# A lower bound from sets of anticommuting Pauli strings: one C–N π bond and one C–O σ bond of cyanic acid

Cyanic acid (CHNO, SMILES OC#N). Bond lengths in Å: O–C 1.28; C–N 1.14. We keep 4 electrons in 4 atom-centred combinations of RHF/cc-pVDZ orbitals, and freeze the other 18. They are 1 = sp(O→C), 2 = sp(C→O), 3 = p(C), 4 = p(N). Only the Coulomb integrals (pp|qq) and the larger exchange integrals (pq|pq) are kept, and the mean field of the others is included in h. Off-diagonal elements of h that are smaller than 20 millihartree are dropped.

H = Σ h_pq E_pq + ½ Σ (pq|rs) (E_pq E_rs − δ_qr E_ps), where E_pq = a†_p↑ a_q↑ + a†_p↓ a_q↓. It is defined by these rounded integrals, in units of 5 millihartree, with h_pq = h_qp and (pq|rs) = (qp|rs) = (rs|pq). Any others are zero.
h11 = −461, h22 = −409, h33 = −352, h44 = −286, h12 = −124, h23 = 4, h24 = −4, h34 = −44
(11|11) = 224, (11|22) = 121, (11|33) = 86, (11|44) = 50, (22|22) = 164, (22|33) = 126, (22|44) = 67, (33|33) = 129, (33|44) = 78, (44|44) = 147
(23|23) = 16

Proved bounds are rounded outwards, and the gaps between them come from the printed numbers. Means, estimates and other approximate numbers below are rounded one at a time, so a list of them can miss its exact total in the last digit, and one that shows as zero may just be small. The bounds and gains that are used to compare choices come from unrounded coefficients, so a proof with rounded ones can differ from them. Choices that are combined are tuned again together, so their gains do not simply add.

The aim is to bound the lowest energy E with two up and two down electrons from below, mainly by using which terms of H anticommute.

## Pauli strings

Give each spin orbital a qubit, and write a string as its 4 up qubits, a dot and its 4 down qubits. The Jordan–Wigner mapping turns an occupation into (1 − Z)/2, and a hop a†_p a_q + a†_q a_p into (XZ…ZX + YZ…ZY)/2, running from p to q. With fixed numbers of up and down electrons, exchanging X and Y in a half that has an even number of each, as all of ours do, leaves a string's mean unchanged, and so does exchanging the two halves, in a ground state that is even or odd under reversing all spins. So we may add up the coefficients of such equivalent strings, and later use whichever of them is convenient. Then E is the mean, in that ground state, of
−822 + 92 ZIII·IIII + 21 IZII·IIII + 5.5 IIZI·IIII + 17.5 IIIZ·IIII + 60.5 ZZII·IIII + 43 ZIZI·IIII + 25 ZIIZ·IIII + 56 ZIII·ZIII + 60.5 ZIII·IZII + 43 ZIII·IIZI + 25 ZIII·IIIZ + 55 IZZI·IIII + 33.5 IZIZ·IIII + 41 IZII·IZII + 63 IZII·IIZI + 33.5 IZII·IIIZ + 39 IIZZ·IIII + 32.25 IIZI·IIZI + 39 IIZI·IIIZ + 36.75 IIIZ·IIIZ − 248 XXII·IIII + 8 IXXI·IIII − 8 IXZX·IIII − 88 IIXX·IIII + 16 IXXI·IXXI

Each string P has P² = 1, so 1 ± P = (1 ± P)²/2 is a square. Bounding every string by itself gives E ≥ −822 − 1190 = −2012.

## A trial state

H is small enough to diagonalize numerically, so we use the ground state and its energy to choose a short trial state, allowing up to nine configurations and 36 determinants in all. For an upper bound, mix these configurations, where |20↑↓⟩ means a†_1↑ a†_1↓ a†_3↑ a†_4↓ acting on the vacuum, and so on:
φ1 = |↑↓↑↓⟩ − |↑↓↓↑⟩ − |↓↑↑↓⟩ + |↓↑↓↑⟩
φ2 = |20↑↓⟩ − |20↓↑⟩
φ3 = |02↑↓⟩ − |02↓↑⟩
φ4 = |↑↓02⟩ − |↓↑02⟩
φ5 = |2002⟩
φ6 = |0202⟩
φ7 = |↑↓20⟩ − |↓↑20⟩
φ8 = |2020⟩
φ9 = |0220⟩
The determinant |↑↓↑↓⟩ has the energy −461 − 409 − 352 − 286 + 121 + 86 + 50 + 126 + 67 + 78 = −980. By the Slater–Condon rules, the lower triangle of ⟨φi|H + 980|φj⟩ is
φ1: −32
φ2: −496, −12
φ3: −496, 0, 272
φ4: −176, 0, 0, 80
φ5: 0, −88, 0, −248, 57
φ6: 0, 0, −88, −248, 0, 169
φ7: −176, 0, 0, 0, 0, 0, 128
φ8: 0, −88, 0, 0, 0, 0, −248, 51
φ9: 0, 0, −88, 0, 0, 0, −248, 0, 223
Take ψ = 18 φ1 + 20 φ2 + 12 φ3 + 14 φ4 + 15 φ5 + 10 φ6 + 12 φ7 + 14 φ8 + 8 φ9. Then ⟨ψ|H + 980|ψ⟩ = −1068663 and ⟨ψ|ψ⟩ = 3649, so E ≤ −980 − 1068663/3649 ≤ −1272.86.

## Using the numbers of electrons

A term c P wastes |c| + c ⟨P⟩, which we work out, like the later slacks and sums of squares, from unrounded means. In ψ, the strings with only Z waste about 694.7, because they can't all take their best signs at once, and the others waste 44.4. But the numbers of electrons are fixed, so
M↑ = ZIII·IIII + IZII·IIII + IIZI·IIII + IIIZ·IIII
is zero. So we can add ½ (M B + B M) for any B, which is the product M B without the pairs of strings that anticommute. Each string in B adds its coefficient to all its products with a single Z, so it can reduce several of them at once. We can also subtract a product (1 ± P)(1 ± P′) of commuting strings, which is a square, and wastes little if one factor nearly vanishes in ψ. We let B have a constant, each single Z and each hop with a nonzero (pq|rr), and allow every product in which P and P′ are single Z, or are ZZ that share a Z. We expect good multiples to cancel the strings whose signs are wrong for ψ, and to leave large ones with the right sign, as the next step will need those. To find the multiples, we don't use ψ, but look ahead, and tune them for a high bound together with sets of anticommuting strings of any size, with a small penalty on the products. We keep those multiples throughout, though others may suit single strings or pairs better. With multiples that were tuned numerically, together with anticommuting sets, adding
M↑ (−17.5 − 15.5 ZIII·IIII − 25.5 IZII·IIII − 29.5 IIZI·IIII − 9.5 IIIZ·IIII − 14.5 IIII·ZIII − 33.25 IIII·IZII − 28.5 IIII·IIZI − 10.5 IIII·IIIZ)
and subtracting
3.5(1 + ZIII·IIII)(1 + IZII·IIII) + 12.75(1 + ZIII·IIII)(1 + IIII·ZIII) + 2(1 − IIZI·IIII)(1 − IIII·IIZI) + 16(1 + ZZII·IIII)(1 + ZIII·ZIII)
leaves the constant −936.25 and these strings.

| string | coefficient | mean in ψ |
| --- | --- | --- |
| ZIII·IIII | 45.5 | −0.21 |
| IIZI·IIII | −8 | 0.05 |
| ZIZI·IIII | −2 | 0.00 |
| ZIII·ZIII | 12.75 | −0.08 |
| ZIII·IZII | −3.25 | 0.08 |
| IZIZ·IIII | −1.5 | 0.00 |
| IZII·IZII | 7.75 | −0.08 |
| IZII·IIZI | 1.25 | 0.00 |
| IZII·IIIZ | −10.25 | 0.00 |
| IIZI·IIZI | 1.75 | −0.31 |
| IIIZ·IIIZ | 26.25 | −0.31 |
| XXII·IIII | −248 | 0.97 |
| IXXI·IIII | 8 | 0.00 |
| IXZX·IIII | −8 | 0.00 |
| IIXX·IIII | −88 | 0.95 |
| IXXI·IXXI | 16 | 0.00 |

The products waste about 7.5. Now the strings with only Z waste about 99.7 and the others 44.4, and bounding each by itself gives E ≥ −936.25 − 488.25 = −1424.5.

## Pairs of anticommuting strings

Two strings anticommute when the number of places at which they have different letters, neither of them I, is odd. If all the strings in A = Σ c P anticommute with each other, their cross terms cancel and A² = Σ c². So for any r ≥ √(Σ c²), r + A ≥ (r + A)²/2r ≥ 0, and the whole set costs r in place of Σ |c|. We take r to be that root, rounded up. A small term x that joins a large term z then adds only about x²/2z. So we expect a string whose mean is small to do best with a partner that is large and already has the right sign. A large string can be divided among several sets, and it is best divided in proportion to the sizes of its partners.

Searching numerically through the 41 inequivalent pairs for the best bound, and then dropping any that add little, gives these.

| set | r | slack in ψ |
| --- | --- | --- |
| 45.5 ZIII·IIII − 105.5 XXII·IIII | 114.9 | 3.19 |
| −2 ZIZI·IIII − 4.6 XXII·IIII | 5.02 | 0.56 |
| 12.75 ZIII·ZIII − 29.5 XXII·IIII | 32.14 | 2.53 |
| −3.25 ZIII·IZII − 7.5 XXII·IIII | 8.18 | 0.65 |
| −1.5 IZIZ·IIII − 3.5 XXII·IIII | 3.81 | 0.42 |
| 7.75 IZII·IZII − 18 XXII·IIII | 19.6 | 1.53 |
| −10.25 IZII·IIIZ − 23.8 XXII·IIII | 25.92 | 2.86 |
| −18.5 XXII·IIII + 8 IYYI·IIII | 20.16 | 2.25 |
| 26.25 IIIZ·IIIZ − 52.5 IIXX·IIII | 58.7 | 0.81 |
| −8 IIZI·IIII − 16 IIYY·IIII | 17.89 | 2.33 |
| 1.75 IIZI·IIZI − 3.5 IIYY·IIII | 3.92 | 0.06 |
| −8 IIII·IXZX − 16 IIII·IIXX | 17.89 | 2.70 |
| −37.1 XXII·IIII + 16 IYYI·IXXI | 40.41 | 4.50 |

That leaves, outside any set,
1.25 IZII·IIZI
whose sizes add up to 1.25, with a slack of about 1.25 in ψ.
Hence E ≥ −936.25 − 114.9 − 5.02 − 32.14 − 8.18 − 3.81 − 19.6 − 25.92 − 20.16 − 58.7 − 17.89 − 3.92 − 17.89 − 40.41 − 1.25 = −1306.04.

## Larger sets

The same square shows that the means of anticommuting strings obey the uncertainty relation Σ ⟨P⟩² ≤ 1. The bound above, with its best shares, would be reached if each string had the mean −c/r of its set, or ±1 outside any set. A larger set can help only if those means break the relation. Repeat the numerical search, with sets of any size. Its result includes eight larger sets. The table has the three with the largest r, and for comparison four random sets, cut to their three largest strings. The last column is what each would add alone to the pairs' bound (computed, not proved).

| source | strings | means that reach the bound | their sum of squares | the same sum in ψ | gain |
| --- | --- | --- | --- | --- | --- |
| the search | IIIZ·IIIZ, IXZX·IIII, IIXX·IIII | −0.45, 0.45, 0.89 | 1.20 | 1.00 | 2.9 |
| the search | IZII·IIIZ, XXII·IIII, IYZY·IIII, IYYI·IXXI | 0.40, 0.92, 0.45, −0.40 | 1.36 | 0.94 | 5.5 |
| the search | IZII·IZII, XXII·IIII, IYYI·IIII, IYZY·IIII | −0.40, 0.92, −0.40, 0.45 | 1.36 | 0.94 | 4.1 |
| random | IIZI·IIII, IXXI·IIII, IIYY·IIII | 0.45, −0.40, 0.89 | 1.16 | 0.90 | 1.5 |
| random | IZIZ·IIII, IXXI·IIII, IIYY·IIII | 0.40, −0.40, 0.89 | 1.11 | 0.90 | 0.2 |
| random | IZII·IIIZ, IIII·IXZX, IXXI·IXXI | 0.40, 0.45, −0.40 | 0.51 | 0.00 | 0.0 |
| random | IIZI·IIZI, IXXI·IIII, IIYY·IIII | −0.45, −0.40, 0.89 | 1.16 | 1.00 | 0.4 |

In full, that search gives these sets.

| set | r | slack in ψ |
| --- | --- | --- |
| 45.5 ZIII·IIII − 124.5 XXII·IIII | 132.56 | 2.46 |
| 12.75 ZIII·ZIII − 34.9 XXII·IIII | 37.16 | 2.32 |
| 7.75 IZII·IZII − 24 XXII·IIII + 3.9 IYYI·IIII − 1.4 IYZY·IIII | 25.56 | 1.69 |
| 26.25 IIIZ·IIIZ − 3.7 IXZX·IIII − 62.9 IIXX·IIII | 68.26 | 0.50 |
| −8 IIZI·IIII + 3.4 IXXI·IIII − 20.6 IIYY·IIII | 22.36 | 2.43 |
| 1.75 IIZI·IIZI + 0.7 IXXI·IIII − 4.5 IIYY·IIII | 4.88 | 0.07 |
| −3.25 ZIII·IZII − 12.4 IIII·XXII − 0.7 IIII·IYZY + 3.1 IXXI·IYYI | 13.21 | 0.94 |
| −2 ZIZI·IIII − 7.5 XXII·IIII + 1.8 IYYI·IXXI | 7.97 | 0.71 |
| −1.5 IZIZ·IIII − 5.6 XXII·IIII + 1.4 IYYI·IXXI | 5.97 | 0.55 |
| −10.25 IZII·IIIZ − 39.1 XXII·IIII − 2.2 IYZY·IIII + 9.7 IYYI·IXXI | 41.63 | 3.76 |

That leaves, outside any set,
1.25 IZII·IIZI
whose sizes add up to 1.25, with a slack of about 1.25 in ψ.
Hence E ≥ −936.25 − 132.56 − 37.16 − 25.56 − 68.26 − 22.36 − 4.88 − 13.21 − 7.97 − 5.97 − 41.63 − 1.25 = −1297.06.

## Result

So −1297.06 ≤ E ≤ −1272.86 is proved for this Hamiltonian. The window is 24.20 wide (about 121 millihartree). Diagonalizing in floating point gives E ≈ −1273.27, which isn't part of the proof.

# The same method for one C–N π bond and one C–O σ bond of cyanic acid with its O–C bond stretched to 1.45 Å

Cyanic acid (CHNO, SMILES OC#N), with its O–C bond stretched from 1.28 to 1.45 Å. Bond lengths in Å: C–N 1.14. We keep 4 electrons in 4 atom-centred combinations of RHF/cc-pVDZ orbitals, and freeze the other 18. They are 1 = sp(O→C), 2 = sp(C→O), 3 = p(C), 4 = p(N). Only the Coulomb integrals (pp|qq) and the larger exchange integrals (pq|pq) are kept, and the mean field of the others is included in h. Off-diagonal elements of h that are smaller than 20 millihartree are dropped.

H = Σ h_pq E_pq + ½ Σ (pq|rs) (E_pq E_rs − δ_qr E_ps), where E_pq = a†_p↑ a_q↑ + a†_p↓ a_q↓. It is defined by these rounded integrals, in units of 5 millihartree, with h_pq = h_qp and (pq|rs) = (qp|rs) = (rs|pq). Any others are zero.
h11 = −408, h22 = −404, h33 = −344, h44 = −285, h12 = −88, h34 = −42
(11|11) = 204, (11|22) = 107, (11|33) = 76, (11|44) = 45, (22|22) = 162, (22|33) = 124, (22|44) = 66, (33|33) = 128, (33|44) = 78, (44|44) = 149
(23|23) = 15

The aim is to bound the lowest energy E with two up and two down electrons from below, mainly by using which terms of H anticommute.

## Pauli strings

Give each spin orbital a qubit, and write a string as its 4 up qubits, a dot and its 4 down qubits. With fixed numbers of up and down electrons, exchanging X and Y in a half that has an even number of each, as all of ours do, leaves a string's mean unchanged, and so does exchanging the two halves, in a ground state that is even or odd under reversing all spins. So we may add up the coefficients of such equivalent strings, and later use whichever of them is convenient. Then E is the mean, in that ground state, of
−791.75 + 78 ZIII·IIII + 33.5 IZII·IIII + 9.5 IIZI·IIII + 21.5 IIIZ·IIII + 53.5 ZZII·IIII + 38 ZIZI·IIII + 22.5 ZIIZ·IIII + 51 ZIII·ZIII + 53.5 ZIII·IZII + 38 ZIII·IIZI + 22.5 ZIII·IIIZ + 54.5 IZZI·IIII + 33 IZIZ·IIII + 40.5 IZII·IZII + 62 IZII·IIZI + 33 IZII·IIIZ + 39 IIZZ·IIII + 32 IIZI·IIZI + 39 IIZI·IIIZ + 37.25 IIIZ·IIIZ − 176 XXII·IIII − 84 IIXX·IIII + 15 IXXI·IXXI

Bounding every string by itself gives E ≥ −791.75 − 1066.75 = −1858.5.

## A trial state

H is small enough to diagonalize numerically, so we use the ground state and its energy to choose a short trial state, allowing up to nine configurations and 36 determinants in all. For an upper bound, mix these configurations, where |20↑↓⟩ means a†_1↑ a†_1↓ a†_3↑ a†_4↓ acting on the vacuum, and so on:
φ1 = |↑↓↑↓⟩ − |↑↓↓↑⟩ − |↓↑↑↓⟩ + |↓↑↓↑⟩
φ2 = |20↑↓⟩ − |20↓↑⟩
φ3 = |02↑↓⟩ − |02↓↑⟩
φ4 = |↑↓02⟩ − |↓↑02⟩
φ5 = |2002⟩
φ6 = |0202⟩
φ7 = |↑↓20⟩ − |↓↑20⟩
φ8 = |2020⟩
φ9 = |0220⟩
The determinant |↑↓↑↓⟩ has the energy −408 − 404 − 344 − 285 + 107 + 76 + 45 + 124 + 66 + 78 = −945. By the Slater–Condon rules, the lower triangle of ⟨φi|H + 945|φj⟩ is
φ1: −30
φ2: −352, 48
φ3: −352, 0, 226
φ4: −168, 0, 0, 82
φ5: 0, −84, 0, −176, 92
φ6: 0, 0, −84, −176, 0, 142
φ7: −168, 0, 0, 0, 0, 0, 130
φ8: 0, −84, 0, 0, 0, 0, −176, 77
φ9: 0, 0, −84, 0, 0, 0, −176, 0, 205
Take ψ = 20 φ1 + 20 φ2 + 13 φ3 + 15 φ4 + 14 φ5 + 11 φ6 + 13 φ7 + 14 φ8 + 8 φ9. Then ⟨ψ|H + 945|ψ⟩ = −871808 and ⟨ψ|ψ⟩ = 4103, so E ≤ −945 − 871808/4103 ≤ −1157.48.

## Using the numbers of electrons

A term c P wastes |c| + c ⟨P⟩, which we work out, like the later slacks and sums of squares, from unrounded means. In ψ, the strings with only Z waste about 674.9, because they can't all take their best signs at once, and the others waste 26.1. But the numbers of electrons are fixed, so
M↑ = ZIII·IIII + IZII·IIII + IIZI·IIII + IIIZ·IIII
is zero. So we can add ½ (M B + B M) for any B, which is the product M B without the pairs of strings that anticommute. With multiples that were tuned numerically, together with anticommuting sets, adding
M↑ (−21.5 − 13 ZIII·IIII − 25.75 IZII·IIII − 26.5 IIZI·IIII − 7.25 IIIZ·IIII − 15.25 IIII·ZIII − 35.5 IIII·IZII − 26.75 IIII·IIZI − 7.25 IIII·IIIZ)
and subtracting
12(1 + ZIII·IIII)(1 + IZII·IIII) + 13.75(1 + ZIII·IIII)(1 + IIII·ZIII) + 2.75(1 − IIZI·IIII)(1 − IIII·IIZI) + 1.5(1 + ZZII·IIII)(1 + ZIII·ZIII) + (1 + ZZII·IIII)(1 + ZIII·IZII) + 0.75(1 + IIZZ·IIII)(1 + IIZI·IIZI) + 4.25(1 + IIZZ·IIII)(1 + IIZI·IIIZ)
leaves the constant −900.25 and these strings.

| string | coefficient | mean in ψ |
| --- | --- | --- |
| ZIII·IIII | 17 | −0.16 |
| IIZI·IIII | −6.5 | 0.04 |
| ZZII·IIII | 0.25 | −1.00 |
| ZIZI·IIII | −1.5 | 0.01 |
| ZIIZ·IIII | 2.25 | −0.01 |
| ZIII·ZIII | 20.5 | −0.16 |
| ZIII·IZII | 0.25 | 0.16 |
| ZIII·IIZI | −4 | 0.01 |
| IZZI·IIII | 2.25 | −0.01 |
| IZII·IZII | 4 | −0.16 |
| IZII·IIZI | −0.25 | −0.01 |
| IZII·IIIZ | −9.75 | 0.01 |
| IIZZ·IIII | 0.25 | −1.00 |
| IIZI·IIZI | 1.75 | −0.33 |
| IIIZ·IIIZ | 25.75 | −0.33 |
| XXII·IIII | −176 | 0.97 |
| IIXX·IIII | −84 | 0.94 |
| IXXI·IXXI | 15 | 0.00 |

The products waste about 8.6. Now the strings with only Z waste about 79.3 and the others 26.1, and bounding each by itself gives E ≥ −900.25 − 371.25 = −1271.5.

## Pairs of anticommuting strings

Searching numerically through the 28 inequivalent pairs for the best bound, and then dropping any that add little, gives these.

| set | r | slack in ψ |
| --- | --- | --- |
| 17 ZIII·IIII − 46 XXII·IIII | 49.05 | 1.86 |
| 2.25 ZIIZ·IIII − 6.1 XXII·IIII | 6.51 | 0.59 |
| 20.5 ZIII·ZIII − 55.6 XXII·IIII | 59.26 | 2.21 |
| −4 ZIII·IIZI − 10.8 XXII·IIII | 11.52 | 1.04 |
| 2.25 IZZI·IIII − 6.1 XXII·IIII | 6.51 | 0.59 |
| 4 IZII·IZII − 10.8 XXII·IIII | 11.52 | 0.44 |
| −6.5 IIZI·IIII − 12.1 IIXX·IIII | 13.74 | 2.11 |
| −1.5 ZIZI·IIII − 2.8 IIXX·IIII | 3.18 | 0.53 |
| 1.75 IIZI·IIZI − 3.2 IIXX·IIII | 3.65 | 0.06 |
| 25.75 IIIZ·IIIZ − 47.8 IIXX·IIII | 54.3 | 0.78 |
| −9.75 IZII·IIIZ − 18.1 IIII·IIXX | 20.56 | 3.42 |
| −40.6 XXII·IIII + 15 IYYI·IXXI | 43.29 | 4.09 |

That leaves, outside any set,
0.25 ZZII·IIII + 0.25 ZIII·IZII − 0.25 IZII·IIZI + 0.25 IIZZ·IIII
whose sizes add up to 1, with a slack of about 0.54 in ψ.
Hence E ≥ −900.25 − 49.05 − 6.51 − 59.26 − 11.52 − 6.51 − 11.52 − 13.74 − 3.18 − 3.65 − 54.3 − 20.56 − 43.29 − 1 = −1184.34.

## Larger sets

Repeat the numerical search, with sets of any size. Its result includes four larger sets. The table has the three with the largest r, and for comparison four random sets, cut to their three largest strings. The last column is what each would add alone to the pairs' bound (computed, not proved).

| source | strings | means that reach the bound | their sum of squares | the same sum in ψ | gain |
| --- | --- | --- | --- | --- | --- |
| the search | IZII·IIIZ, XXII·IIII, IYYI·IXXI | 0.47, 0.94, −0.35 | 1.22 | 0.93 | 3.2 |
| the search | IIZI·IIII, IIXX·IIII, IYYI·IXXI | 0.47, 0.88, −0.35 | 1.12 | 0.88 | 0.9 |
| the search | ZIII·IIZI, XXII·IIII, IYYI·IXXI | 0.35, 0.94, −0.35 | 1.12 | 0.93 | 1.2 |
| random | ZIZI·IIII, IIXX·IIII, IYYI·IXXI | 0.47, 0.88, −0.35 | 1.12 | 0.88 | 0.2 |
| random | ZIII·IZII, XXII·IIII, IYYI·IXXI | −1.00, 0.94, −0.35 | 2.00 | 0.96 | 0.2 |
| random | ZIII·IIZI, IIII·IIXX, IXXI·IYYI | 0.35, 0.88, −0.35 | 1.02 | 0.88 | 0.0 |
| random | IZII·IIIZ, IIII·IIXX, IXXI·IYYI | 0.47, 0.88, −0.35 | 1.12 | 0.88 | 1.2 |

In full, that search gives these sets.

| set | r | slack in ψ |
| --- | --- | --- |
| 17 ZIII·IIII − 46.2 XXII·IIII | 49.23 | 1.85 |
| 2.25 ZIIZ·IIII − 6.1 XXII·IIII | 6.51 | 0.59 |
| 20.5 ZIII·ZIII − 55.6 XXII·IIII | 59.26 | 2.21 |
| 2.25 IZZI·IIII − 6.1 XXII·IIII | 6.51 | 0.59 |
| 4 IZII·IZII − 10.9 XXII·IIII | 11.62 | 0.44 |
| 1.75 IIZI·IIZI − 4.2 IIXX·IIII | 4.55 | 0.02 |
| 25.75 IIIZ·IIIZ − 61.6 IIXX·IIII | 66.77 | 0.29 |
| −1.5 ZIZI·IIII − 5 XXII·IIII + 1.1 IYYI·IXXI | 5.34 | 0.49 |
| −4 ZIII·IIZI − 13.4 XXII·IIII + 2.9 IYYI·IXXI | 14.29 | 1.29 |
| −9.75 IZII·IIIZ − 32.7 XXII·IIII + 7 IYYI·IXXI | 34.84 | 3.13 |
| −6.5 IIZI·IIII − 18.2 IIXX·IIII + 4 IYYI·IXXI | 19.74 | 2.38 |

That leaves, outside any set,
0.25 ZZII·IIII + 0.25 ZIII·IZII − 0.25 IZII·IIZI + 0.25 IIZZ·IIII
whose sizes add up to 1, with a slack of about 0.54 in ψ.
Hence E ≥ −900.25 − 49.23 − 6.51 − 59.26 − 6.51 − 11.62 − 4.55 − 66.77 − 5.34 − 14.29 − 34.84 − 19.74 − 1 = −1179.91.

## Result

So −1179.91 ≤ E ≤ −1157.48 is proved for this Hamiltonian. The window is 22.43 wide (about 112 millihartree). Diagonalizing in floating point gives E ≈ −1157.87, which isn't part of the proof.

# The same method for one C–N π bond and one C–O σ bond of cyanic acid with its O–C bond stretched to 2.45 Å

Cyanic acid (CHNO, SMILES OC#N), with its O–C bond stretched from 1.28 to 2.45 Å. Bond lengths in Å: C–N 1.14. We keep 4 electrons in 4 atom-centred combinations of RHF/cc-pVDZ orbitals, and freeze the other 18. They are 1 = p(O→C), 2 = sp(C→O), 3 = p(C), 4 = p(N). Only the Coulomb integrals (pp|qq) and the larger exchange integrals (pq|pq) are kept, and the mean field of the others is included in h.

H = Σ h_pq E_pq + ½ Σ (pq|rs) (E_pq E_rs − δ_qr E_ps), where E_pq = a†_p↑ a_q↑ + a†_p↓ a_q↓. It is defined by these rounded integrals, in units of 5 millihartree, with h_pq = h_qp and (pq|rs) = (qp|rs) = (rs|pq). Any others are zero.
h11 = −259, h22 = −361, h33 = −317, h44 = −280, h12 = −16, h34 = −40
(11|11) = 151, (11|22) = 57, (11|33) = 46, (11|44) = 33, (22|22) = 135, (22|33) = 112, (22|44) = 63, (33|33) = 127, (33|44) = 77, (44|44) = 150
(23|23) = 14

The aim is to bound the lowest energy E with two up and two down electrons from below, mainly by using which terms of H anticommute.

## Pauli strings

Give each spin orbital a qubit, and write a string as its 4 up qubits, a dot and its 4 down qubits. With fixed numbers of up and down electrons, exchanging X and Y in a half that has an even number of each, as all of ours do, leaves a string's mean unchanged, and so does exchanging the two halves, in a ground state that is even or odd under reversing all spins. So we may add up the coefficients of such equivalent strings, and later use whichever of them is convenient. Then E is the mean, in that ground state, of
−695.25 + 47.5 ZIII·IIII + 68.5 IZII·IIII + 25.5 IIZI·IIII + 32 IIIZ·IIII + 28.5 ZZII·IIII + 23 ZIZI·IIII + 16.5 ZIIZ·IIII + 37.75 ZIII·ZIII + 28.5 ZIII·IZII + 23 ZIII·IIZI + 16.5 ZIII·IIIZ + 49 IZZI·IIII + 31.5 IZIZ·IIII + 33.75 IZII·IZII + 56 IZII·IIZI + 31.5 IZII·IIIZ + 38.5 IIZZ·IIII + 31.75 IIZI·IIZI + 38.5 IIZI·IIIZ + 37.5 IIIZ·IIIZ − 32 XXII·IIII − 80 IIXX·IIII + 14 IXXI·IXXI

Bounding every string by itself gives E ≥ −695.25 − 821.25 = −1516.5.

## A trial state

H is small enough to diagonalize numerically, so we use the ground state and its energy to choose a short trial state, allowing up to nine configurations and 36 determinants in all. For an upper bound, mix these configurations, where |↑↓02⟩ means a†_1↑ a†_2↓ a†_4↑ a†_4↓ acting on the vacuum, and so on:
φ1 = |↑↓↑↓⟩ − |↑↓↓↑⟩ − |↓↑↑↓⟩ + |↓↑↓↑⟩
φ2 = |↑↓02⟩ − |↓↑02⟩
φ3 = |↑↓20⟩ − |↓↑20⟩
φ4 = |02↑↓⟩ − |02↓↑⟩
φ5 = |0202⟩
φ6 = |0220⟩
φ7 = |20↑↓⟩ − |20↓↑⟩
φ8 = |2020⟩
φ9 = |2002⟩
The determinant |↑↓↑↓⟩ has the energy −259 − 361 − 317 − 280 + 57 + 46 + 33 + 112 + 63 + 77 = −829. By the Slater–Condon rules, the lower triangle of ⟨φi|H + 829|φj⟩ is
φ1: −28
φ2: −160, 96
φ3: −160, 0, 122
φ4: −64, 0, 0, 116
φ5: 0, −32, 0, −80, 84
φ6: 0, 0, −32, −80, 0, 155
φ7: −64, 0, 0, 0, 0, 0, 200
φ8: 0, 0, −32, 0, 0, 0, −80, 139
φ9: 0, −32, 0, 0, 0, 0, −80, 0, 184
Take ψ = 50 φ1 + 37 φ2 + 32 φ3 + 21 φ4 + 18 φ5 + 12 φ6 + 14 φ7 + 10 φ8 + 9 φ9. Then ⟨ψ|H + 829|ψ⟩ = −1225304 and ⟨ψ|ψ⟩ = 16709, so E ≤ −829 − 1225304/16709 ≤ −902.33.

## Using the numbers of electrons

A term c P wastes |c| + c ⟨P⟩, which we work out, like the later slacks and sums of squares, from unrounded means. In ψ, the strings with only Z waste about 582.7, because they can't all take their best signs at once, and the others waste 31.4. But the numbers of electrons are fixed, so
M↑ = ZIII·IIII + IZII·IIII + IIZI·IIII + IIIZ·IIII
is zero. So we can add ½ (M B + B M) for any B, which is the product M B without the pairs of strings that anticommute. With multiples that were tuned numerically, together with anticommuting sets, adding
M↑ (−35.25 − 17.25 IZII·IIII − 24.25 IIZI·IIII − 14.25 IIIZ·IIII − 4.25 IIII·ZIII − 24.25 IIII·IZII − 28.25 IIII·IIZI − 10.5 IIII·IIIZ)
and subtracting
11.25(1 + ZIII·IIII)(1 + IZII·IIII) + 0.5(1 + ZIII·IIII)(1 + IIII·ZIII) + 0.25(1 + ZIII·IIII)(1 − IIII·IIZI) + 9.5(1 + IZII·IIII)(1 + IIII·IZII) + 3.25(1 + IZII·IIII)(1 − IIII·IIIZ) + 1.25(1 − ZIZI·IIII)(1 + ZIII·ZIII) + 2(1 + ZIIZ·IIII)(1 + ZIII·ZIII) + 3.5(1 + IZZI·IIII)(1 + IZII·IIZI)
leaves the constant −782.5 and these strings.

| string | coefficient | mean in ψ |
| --- | --- | --- |
| ZIII·IIII | −0.25 | 0.05 |
| IZII·IIII | −0.25 | −0.05 |
| IIZI·IIII | −9.5 | 0.05 |
| ZIIZ·IIII | 0.25 | −0.01 |
| ZIII·ZIII | 29.75 | −0.77 |
| ZIII·IIZI | −8 | 0.01 |
| ZIII·IIIZ | −0.25 | −0.01 |
| IZZI·IIII | 4 | −0.01 |
| IIZI·IIIZ | −0.25 | 0.35 |
| IIIZ·IIIZ | 27 | −0.35 |
| XXII·IIII | −32 | 0.62 |
| IIXX·IIII | −80 | 0.93 |
| IXXI·IXXI | 14 | 0.00 |

The products waste about 7.8. Now the strings with only Z waste about 46.4 and the others 31.4, and bounding each by itself gives E ≥ −782.5 − 205.5 = −988.

## Pairs of anticommuting strings

Searching numerically through the 20 inequivalent pairs for the best bound, and then dropping any that add little, gives these.

| set | r | slack in ψ |
| --- | --- | --- |
| 29.75 ZIII·ZIII − 32 XXII·IIII | 43.7 | 0.87 |
| −9.5 IIZI·IIII − 12.2 IIXX·IIII | 15.47 | 3.60 |
| 4 IZZI·IIII − 5.1 IIXX·IIII | 6.49 | 1.68 |
| 27 IIIZ·IIIZ − 34.6 IIXX·IIII | 43.89 | 2.17 |
| −8 ZIII·IIZI − 10.2 IIII·IIXX | 12.97 | 3.36 |
| −17.9 IIXX·IIII + 14 IYYI·IXXI | 22.73 | 6.03 |

That leaves, outside any set,
−0.25 ZIII·IIII − 0.25 IZII·IIII + 0.25 ZIIZ·IIII − 0.25 ZIII·IIIZ − 0.25 IIZI·IIIZ
whose sizes add up to 1.25, with a slack of about 1.16 in ψ.
Hence E ≥ −782.5 − 43.7 − 15.47 − 6.49 − 43.89 − 12.97 − 22.73 − 1.25 = −929.

## Larger sets

Repeat the numerical search, with sets of any size. Its result includes two larger sets. The table has those, and for comparison three random sets, cut to their three largest strings. The last column is what each would add alone to the pairs' bound (computed, not proved).

| source | strings | means that reach the bound | their sum of squares | the same sum in ψ | gain |
| --- | --- | --- | --- | --- | --- |
| the search | IIZI·IIII, IIXX·IIII, IYYI·IXXI | 0.62, 0.79, −0.62 | 1.38 | 0.87 | 3.9 |
| the search | ZIII·IIZI, IIII·IIXX, IXXI·IYYI | 0.62, 0.79, −0.62 | 1.38 | 0.87 | 3.5 |
| random | IZII·IIII, XXII·IIII, IYYI·IXXI | 1.00, 0.73, −0.62 | 1.92 | 0.39 | 0.2 |
| random | ZIII·IIZI, XXII·IIII, IYYI·IXXI | 0.62, 0.73, −0.62 | 1.29 | 0.39 | 0.8 |
| random | IIZI·IIIZ, IIXX·IIII, IYYI·IXXI | 1.00, 0.79, −0.62 | 2.00 | 0.99 | 0.2 |

In full, that search gives these sets.

| set | r | slack in ψ |
| --- | --- | --- |
| 29.75 ZIII·ZIII − 32 XXII·IIII | 43.7 | 0.87 |
| 4 IZZI·IIII − 6 IIXX·IIII | 7.22 | 1.57 |
| 27 IIIZ·IIIZ − 40.5 IIXX·IIII | 48.68 | 1.45 |
| −8 ZIII·IIZI − 15.3 IIII·IIXX + 6.4 IXXI·IYYI | 18.42 | 4.05 |
| −9.5 IIZI·IIII − 18.2 IIXX·IIII + 7.6 IYYI·IXXI | 21.9 | 4.43 |

That leaves, outside any set,
−0.25 ZIII·IIII − 0.25 IZII·IIII + 0.25 ZIIZ·IIII − 0.25 ZIII·IIIZ − 0.25 IIZI·IIIZ
whose sizes add up to 1.25, with a slack of about 1.16 in ψ.
Hence E ≥ −782.5 − 43.7 − 7.22 − 48.68 − 18.42 − 21.9 − 1.25 = −923.67.

## Result

So −923.67 ≤ E ≤ −902.33 is proved for this Hamiltonian. The window is 21.34 wide (about 107 millihartree). Diagonalizing in floating point gives E ≈ −903.45, which isn't part of the proof.